Bounds on the lowest ²Σu⁺ and ⁴Σu⁺ levels of BeHe₂⁵⁺ (line, R = 1.5 bohr)

Three electrons move in the continuum around fixed nuclei: He(1), Be and He(2) lie on a line in that order, with spacing R, where R = 1.5. In atomic units Ĥ = h₁ + h₂ + h₃ + 1/r₁₂ + 1/r₁₃ + 1/r₂₃, with h = −∇²/2 − 2/r_He(1) − 4/r_Be − 2/r_He(2). Energies omit the nuclear repulsion, 2·8/1.5 + 4/3 = 12. The point group is D∞h, of whose rotations about the z axis only multiples of 45° are used to sort the states. In each of the sectors ²Σu⁺ (transforming like z) and ⁴Σu⁺, the levels are E₀ ≤ E₁ ≤ …, with each multiplet counted once. Enclose E₀.

Bounds are rounded outwards (lower ones and ρ down, upper ones up). Percentage gaps come from the printed numbers.

The simplest bound unites the centres. With the hydrogen-like g_A = −∇²/2 − 8/r_A, h = (1/4)g_He(1) + (1/2)g_Be + (1/4)g_He(2), so dropping the repulsion and filling each g's shells gives at least −72 for doublets (1s² 2s) and −48 for quartets (1s 2s 2p). The states of h below −1.51 are counted by the eigenvalues above 1 of its Birman–Schwinger kernel. Expanding that in 1950 Sturmians, with a bound on the rest, shows that eigenvalue number 31 is at most 0.989, so there are only 30: 6×σg + 4×σu + 4×πu + 2×πg + 2×δg + δu + φu. Gaussian orbitals |i⟩ approximate those, and 3×σu + 4×σg + 2×πu + πg + δg more allow for correlation. Bounds on their residuals prove h ≥ Σ eᵢ|i⟩⟨i| − 1.51(1 − P), where P projects on all 45. These are the main ones used below, with their radius about the centre of charge, their mean inverse distance from each kind of centre (which shows where they sit) and their e:

orbital | √⟨r²⟩ | ⟨1/r_He(1)⟩ | ⟨1/r_Be⟩ | e
1σg | 0.434 | 0.67 | 4.00 | −10.674
1σu | 1.39 | 1.13 | 0.88 | −5.593
2σg | 1.51 | 1.20 | 0.89 | −5.320
1πu | 1.19 | 0.60 | 1.12 | −4.336
3σg | 1.5 | 0.70 | 0.99 | −3.623
2σu | 1.6 | 0.91 | 0.99 | −3.390
1πg | 1.8 | 0.62 | 0.65 | −3.037
1δg | 1.9 | 0.47 | 0.62 | −2.597
4σg | 2.5 | 0.52 | 0.61 | −2.566
3σu | 2.5 | 0.58 | 0.47 | −2.430
4σu | 3.2 | 0.43 | 0.47 | −1.795

Without repulsion a configuration has its bare energy, the sum of its e. Bazley's projection restores part of the repulsion: by Cauchy–Schwarz, 1/r₁₂ is at least the operator that is (Q r₁₂ Q)⁻¹ on a set Q of orbital pairs and 0 elsewhere. One use of it is to split Ĥ into pairs, as half the sum of hᵢ + hⱼ + 2/rᵢⱼ. Each term is then above −14.744 (³Σu⁺) as a triplet and −17.228 (¹Σg⁺) as a singlet. That gives (3/4)(−14.744 − 17.228) ≥ −23.979 for doublets, which have on average 3/2 pairs of each kind, and (3/2)(−14.744) ≥ −22.116 for quartets, whose three pairs are all triplets. With the three projected repulsions kept together, a state with an electron outside P is only known to lie above the other two electrons' bound plus that electron's −1.51. That is a ceiling on the bounds, at −19.192 − 1.51 = −20.702 for doublets and −15.480 − 1.51 = −16.990 for quartets. With all pairs in Q, the sectors with the lowest bounds are:

sector | lowest configuration | bare | configurations | E₀ ≥
²Σu⁺ | (1σg)² 1σu | −10.674 − 10.674 − 5.593 = −26.941 | 1808 | −23.250
²Σg⁺ | (1σg)² 2σg | −10.674 − 10.674 − 5.320 = −26.668 | 1890 | −23.071
²Πu | (1σg)² 1πu | −10.674 − 10.674 − 4.336 = −25.684 | 2635 | −21.757
²Πg | (1σg)² 1πg | −10.674 − 10.674 − 3.037 = −24.385 | 2483 | −21.065
²Δg | (1σg)² 1δg | −10.674 − 10.674 − 2.597 = −23.945 | 1940 | −20.713
⁴Σu⁺ | 1σg 1σu 2σg | −10.674 − 5.593 − 5.320 = −21.587 | 794 | −19.683
⁴Πg | 1σg 1σu 1πu | −10.674 − 5.593 − 4.336 = −20.603 | 1201 | −18.309
⁴Πu | 1σg 2σg 1πu | −10.674 − 5.320 − 4.336 = −20.330 | 1228 | −18.138
⁴Σg⁺ | 1σg 1σu 2σu | −10.674 − 5.593 − 3.390 = −19.657 | 780 | −17.689
⁴Δu | 1σg 1σu 1δg | −10.674 − 5.593 − 2.597 = −18.864 | 853 | −17.078

The next bare energies in ²Σu⁺ are (1σg)² 2σu at −24.738, (1σg)² 3σu at −23.778 and (1σg)² 4σu at −23.143. The next bare energies in ⁴Σu⁺ are 1σg 1σu 3σg at −19.890, 1σg 2σg 2σu at −19.384 and 1σg 1σu 4σg at −18.833. With Q limited to pairs of the lowest orbitals (25 s in all), the ceiling and the first two levels' bounds are:

orbitals | ²Σu⁺ ceiling | E₀ ≥ | E₁ ≥ | ⁴Σu⁺ ceiling | E₀ ≥ | E₁ ≥
2 | −21.033 | −23.669 | −22.914 | −17.505 | −20.872 | −19.386
3 | −20.999 | −23.629 | −22.880 | −17.056 | −19.807 | −19.170
5 | −20.993 | −23.623 | −22.874 | −17.056 | −19.807 | −19.170
7 | −20.951 | −23.537 | −21.872 | −17.018 | −19.758 | −18.075
12 | −20.937 | −23.520 | −21.858 | −17.016 | −19.740 | −17.940
18 | −20.926 | −23.505 | −21.323 | −17.014 | −19.737 | −17.917
30 | −20.916 | −23.489 | −21.299 | −17.009 | −19.726 | −17.910
36 | −20.867 | −23.427 | −21.223 | −16.999 | −19.708 | −17.882
45 | −20.702 | −23.250 | −21.023 | −16.990 | −19.683 | −17.848

For a normalized ψ of K symmetrized correlated Gaussians, λ = ⟨Ĥ⟩ is an upper bound and r = (Ĥ − λ)ψ is the residual. If λ < ρ ≤ E₁, then (Ĥ − E₀)(Ĥ − ρ) ≥ 0, which gives Temple's E₀ ≥ λ − ‖r‖²/(ρ − λ). Even with half its kinetic energy, h is certified to stay above −21. So with T the electrons' kinetic energy and any s > 0, Ĥ + c ≥ (T + s)/2 for c = 63 + s/2. Dividing the product by Ĥ + c discounts the residual's short wavelengths, and gives the weighted bound E₀ ≥ λ − μ(ρ + c)/(ρ − λ) for a certified μ ≥ 2⟨r|(T + s)⁻¹|r⟩. Both norms are rounded up far enough to cover the rounding of λ.

²Σu⁺ has ρ = −21.023, s = 20 and c = 73:

K | λ | ‖r‖² | μ | Temple's bound | weighted bound | seconds
4 | −22.819 | 87.2 | 0.340 | −71.4 | −32.659 | 0.1
8 | −22.965 | 64.7 | 0.121 | −56.3 | −26.204 | 0.3
16 | −23.023 | 43.9 | 0.0482 | −45.0 | −24.276 | 0.7
32 | −23.042 | 20.5 | 0.0140 | −33.2 | −23.403 | 2.3
64 | −23.0483 | 12.3 | 0.00295 | −29.13 | −23.1241 | 11
128 | −23.0494 | 4.95 | 0.000577 | −25.50 | −23.0643 | 38
256 | −23.04971 | 2.68 | 0.000117 | −24.38 | −23.05272 | 160

In the last row ρ − λ = 2.02671, so the weighted bound subtracts 0.000117·51.977/2.02671 ≤ 0.00301.

⁴Σu⁺ has ρ = −17.848, s = 20 and c = 73:

K | λ | ‖r‖² | μ | Temple's bound | weighted bound | seconds
4 | −19.463 | 62.4 | 0.261 | −58.2 | −28.377 | 0.1
8 | −19.589 | 48.4 | 0.113 | −47.4 | −23.169 | 0.3
16 | −19.646 | 28.3 | 0.0310 | −35.4 | −20.597 | 0.7
32 | −19.662 | 14.6 | 0.00767 | −27.72 | −19.896 | 2.5
64 | −19.6661 | 6.75 | 0.00175 | −23.38 | −19.7192 | 9.8
128 | −19.6668 | 3.66 | 0.000352 | −21.68 | −19.6775 | 45
256 | −19.66697 | 2.20 | 7.49×10⁻⁵ | −20.88 | −19.66925 | 160

In the last row ρ − λ = 1.81897, so the weighted bound subtracts 7.49×10⁻⁵·55.152/1.81897 ≤ 0.00228.

Here are the lower bounds together. In brackets is each one's gap to the best upper bound, relative to the ionization energy (the ion's ground energy, from a separate trial function, less this level's upper bound: −19.002 + 23.049 = 4.047 for ²Σu⁺) and the mean electron repulsion (1.835 for ⁴Σu⁺).

method | ²Σu⁺ | ⁴Σu⁺
united centres | −72 (1210%) | −48 (1544%)
bare | −26.941 (96%) | −21.587 (105%)
pairs | −23.979 (23%) | −22.116 (133%)
Bazley, 45 orbitals | −23.250 (4.9%) | −19.683 (0.87%)
Temple | −24.38 (33%) | −20.88 (66%)
weighted | −23.05272 (0.074%) | −19.66925 (0.12%)
E₀ ∈ | [−23.05272, −23.04971] | [−19.66925, −19.66697]

⁴Σu⁺ − ²Σu⁺ is in [3.38046, 3.38575], and the first row whose bound on ⁴Σu⁺ proves that order is "bare". Adding 12 for the centres puts ²Σu⁺ above −11.053, at least 4.544 above separated ground-state Be²⁺ + He⁺ + He²⁺ (at most −(4 − 5/16)² − 2 ≤ −15.597, by a screened 1s² trial function). Adding 12 for the centres puts ⁴Σu⁺ above −7.670, at least 4.330 above separated ground-state Be³⁺ + He⁺ + He⁺ (−8 − 2 − 2 = −12). With only ²Σg⁺ ≥ −23.071 from Bazley's projection, this does not prove ²Σu⁺ to be the lowest doublet. The lowest quartet is ⁴Σu⁺, as the same methods give ⁴Πg ≥ −18.309, ⁴Πu ≥ −18.138, ⁴Σg⁺ ≥ −17.689 and at least −17.078 in every other sector. The last trial functions have these means, which are not bounds (Σ runs over the electrons or their pairs, and equivalent centres are averaged):

state | kinetic energy | r₁₂ | Σ1/rᵢⱼ | Σ1/r_He(1) | Σ1/r_Be
²Σu⁺ | 15.767 | 1.26 | 3.602 | 2.542 | 8.063
⁴Σu⁺ | 13.097 | 1.96 | 1.835 | 3.076 | 5.574